Boundary terms in a cluster bound for the periodic Anderson model on the tetragonal lattice of chains at n = 1

Spin-½ electrons move on an infinite three-dimensional lattice. Each site i also has a second orbital, labelled i′. The bond vectors, in the lattice basis, are of two types:
  α (chains): (1,0,0), with t = 1
  β (between chains): (0,1,0), (0,0,1), with t = 0.7
Each site has six bonds.

  H = −Σ_bonds t T_ij + Σ_sites [U₂ d_i′ − v T_ii′],

with T_ij = Σ_σ (c†_iσ c_jσ + h.c.), n_i = n_i↑ + n_i↓ and d_i = n_i↑ n_i↓. Here U₂ = 6 and v = 2. There is n = 1 electron per site, and e is the ground-state energy per site.

Take the cluster 000 001 100, with sites numbered 1 to 3 in that order. Sites are named by position, so 100 is the site at (1,0,0). Which equalities between the means of equivalent operators raise its lower bound on e most, once the weights of H's own terms are optimized?

Bounds are rounded outwards (lower ones down, upper ones up). Gaps and percentages come from the printed numbers.

Averaging a ground state over the lattice's symmetries keeps its energy and gives equivalent terms equal means. So if a cluster operator h has the same total coefficient, for each type of term, as one cell of H − μ Σ (n_i + n_i′), then e − μ = ⟨h⟩, which is at least the lowest level λ of h over all sectors of particle number and Sᶻ. Each bound has its own best μ, and a cluster's means refer to a mixture of the lowest states of h with the right density. The cluster has the bonds α 13, β 12. Equal weights give
  h = −(2/3)(T_11′ + T_22′ + T_33′) − T_13 − 1.4 T_12 + 2(d_1′ + d_2′ + d_3′) − μ[(1/3)(n_1 + n_1′ + n_2 + n_2′ + n_3 + n_3′)],
and e ≥ −4.5454 at μ ≈ −1.60. The largest sector has 400 states. Some of the means that should agree are (uncertified)
  T_11′ 0.602, T_22′ 0.714, T_33′ 0.854;
  n_1 0.906, n_2 0.770, n_3 0.639;
  n_1′ 0.101, n_2′ 0.223, n_3′ 0.361.
The optimized weights, at μ = −1.82, round to
  h = −0.62 T_11′ − 0.87 T_22′ − 0.51 T_33′ − T_13 − 1.4 T_12 + 3.17 d_1′ + 2.8 d_2′ + 0.03 d_3′ + 0.84 n_1 + 0.65 n_2 + 0.33 n_3 − 0.09 n_1′ + 1.1 n_2′ + 0.81 n_3′.
With 0, 1, 2, … electrons the lowest levels are about 0.00, −1.32, −2.616, −2.614, −2.608, −2.574, −1.68, −0.63, 0.83, 2.94, 5.70, 9.11, 13.28. The proved minimum gives e ≥ −2.6160 − 1.82 = −4.4360. A separate certificate, not shown, has less rounded coefficients, and its own minimum over all particle numbers gives −4.4327.

Upper bounds come from trial states. Uncorrelated sites, filled at random so as to minimize just the on-site terms, have energy −2. A Hartree–Fock state in a doubled cell (local spins up to 0.06 per orbital, hardly any net spin) gives e ≤ −2.9114. Separate rods holding 1/2 of the bonds, in matrix-product states of bond dimension 50, give e ≤ −2.7095. A gap is the distance from a lower bound to −2.9114, relative to the energy −2 + 2.9114 = 0.9114 gained over the uncorrelated sites.

If operators F and G are equivalent in the lattice, a multiple of F − G may be added to h, and the best one forces ⟨F⟩ = ⟨G⟩. We write X_ij = Σ_σ (c†_iσ c_jσ + h.c.) n_i,−σ, Y_ij = Σ_σ (c†_iσ c_jσ + h.c.)(n_i,−σ − n_j,−σ)² and R_kij = c†_k↑ c†_k↓ (c_i↓ c_j↑ + c_j↓ c_i↑) + h.c. For the five types of operator whose means disagree most, among simple ones on up to three orbitals, imposing just the most violated relation gives
  T_1′3 − T_13′, with mean 0.218: e ≥ −4.4230;
  n_1 T_1′3 − n_3 T_13′, with mean 0.181: e ≥ −4.4246;
  T_1′2 − T_12′, with mean 0.145: e ≥ −4.4231;
  Y_11′ − Y_33′, with mean 0.143: e ≥ −4.4258;
  X_11′ − X_33′, with mean 0.131: e ≥ −4.4258.
Each step below makes such trials and keeps the best, reoptimizing all coefficients. An arrow is a translation, and ~ another symmetry.
step | F | G | their sites | ⟨F⟩, ⟨G⟩ before | both after | lower bound | its rise as a share of the starting gap
1 | T_1′3 | T_13′ | 000 100 ~ 000 100 | 0.479, 0.261 | 0.272 | −4.4230 | 0.6%
2 | T_1′2 | T_12′ | 000 001 ~ 000 001 | 0.759, 0.460 | 0.591 | −4.3350 | 5.8%
3 | Y_11′ | Y_33′ | 000 → 100 | 0.338, 0.201 | 0.337 | −4.3342 | 0.1%
4 | R_11′3 | R_313′ | 000 100 ~ 100 000 | 0.191, 0.176 | 0.185 | −4.3338 | 0.03%

Optimizing the weights of H's terms imposes 8 relations and gives −4.4327. Whole families (on any orbitals, primed or not), with S_i the spin at i, P_ij = c†_i↑ c†_i↓ c_j↓ c_j↑ + h.c. and S_ij = ½ c†_i σ c_j + h.c. (σ being the Pauli matrices), add to that:
family | more relations | lower bound | share of that gap closed
+ T_ij | 3 | −4.3350 | 6.4%
+ n_k T_ij | 18 | −4.3631 | 4.6%
+ S_k·S_ij | 18 | −4.3838 | 3.2%
+ R_kij | 18 | −4.3951 | 2.5%
+ d_k T_ij | 18 | −4.3970 | 2.3%
+ Y_ij | 5 | −4.3995 | 2.2%
+ X_ij | 16 | −4.4015 | 2.1%
+ S_i·S_j | 5 | −4.4102 | 1.5%
+ n_k S_i·S_j | 18 | −4.4163 | 1.1%
+ n_i d_j | 16 | −4.4234 | 0.6%
+ n_i n_j | 5 | −4.4244 | 0.5%
+ d_i | 2 | −4.4259 | 0.4%
+ n_k n_i n_j | 6 | −4.4267 | 0.4%
+ P_ij | 5 | −4.4301 | 0.2%
+ the families on up to two orbitals together | 62 | −4.3328 | 6.6%
The first eight families' largest mismatches at the optimized weights are T_1′3 0.479 against T_13′ 0.261; n_1 T_1′3 0.194 against n_3 T_13′ 0.013; S_1·S_33′ −0.053 against S_3·S_11′ −0.104; R_311′ 0.133 against R_133′ 0.070; d_1 T_33′ 0.089 against d_3 T_11′ 0.032; Y_11′ 0.335 against Y_33′ 0.192; X_11′ 0.302 against X_33′ 0.171; S_3·S_3′ −0.021 against S_1·S_1′ −0.054.
The families d_i d_j and d_k S_i·S_j, with 23 relations in all, gain next to nothing alone and have no row. The last row took 2 s from a warm start, and the four chosen relations reach 99% of its gain over their starting point.

The gap 1.4214 of the best bound splits among the terms of H by the difference of their uncertified means:
term | coefficient per site | mean in the bound | in the best trial state | part of the gap
d_i′ | 6 | 0.0025 | 0.0147 | 0.073
T_ii′ | −2 | 0.7281 | 0.8556 | −0.255
T_ij on α bonds | −1 | 0.9775 | 0.6734 | 0.304
T_ij on β bonds | −1.4 | 1.3671 | 0.4392 | 1.299

Result: −4.3328 ≤ e ≤ −2.9114, a gap of 156%. The lower bound comes from adding the families on up to two orbitals together, by a separate certificate that is not shown.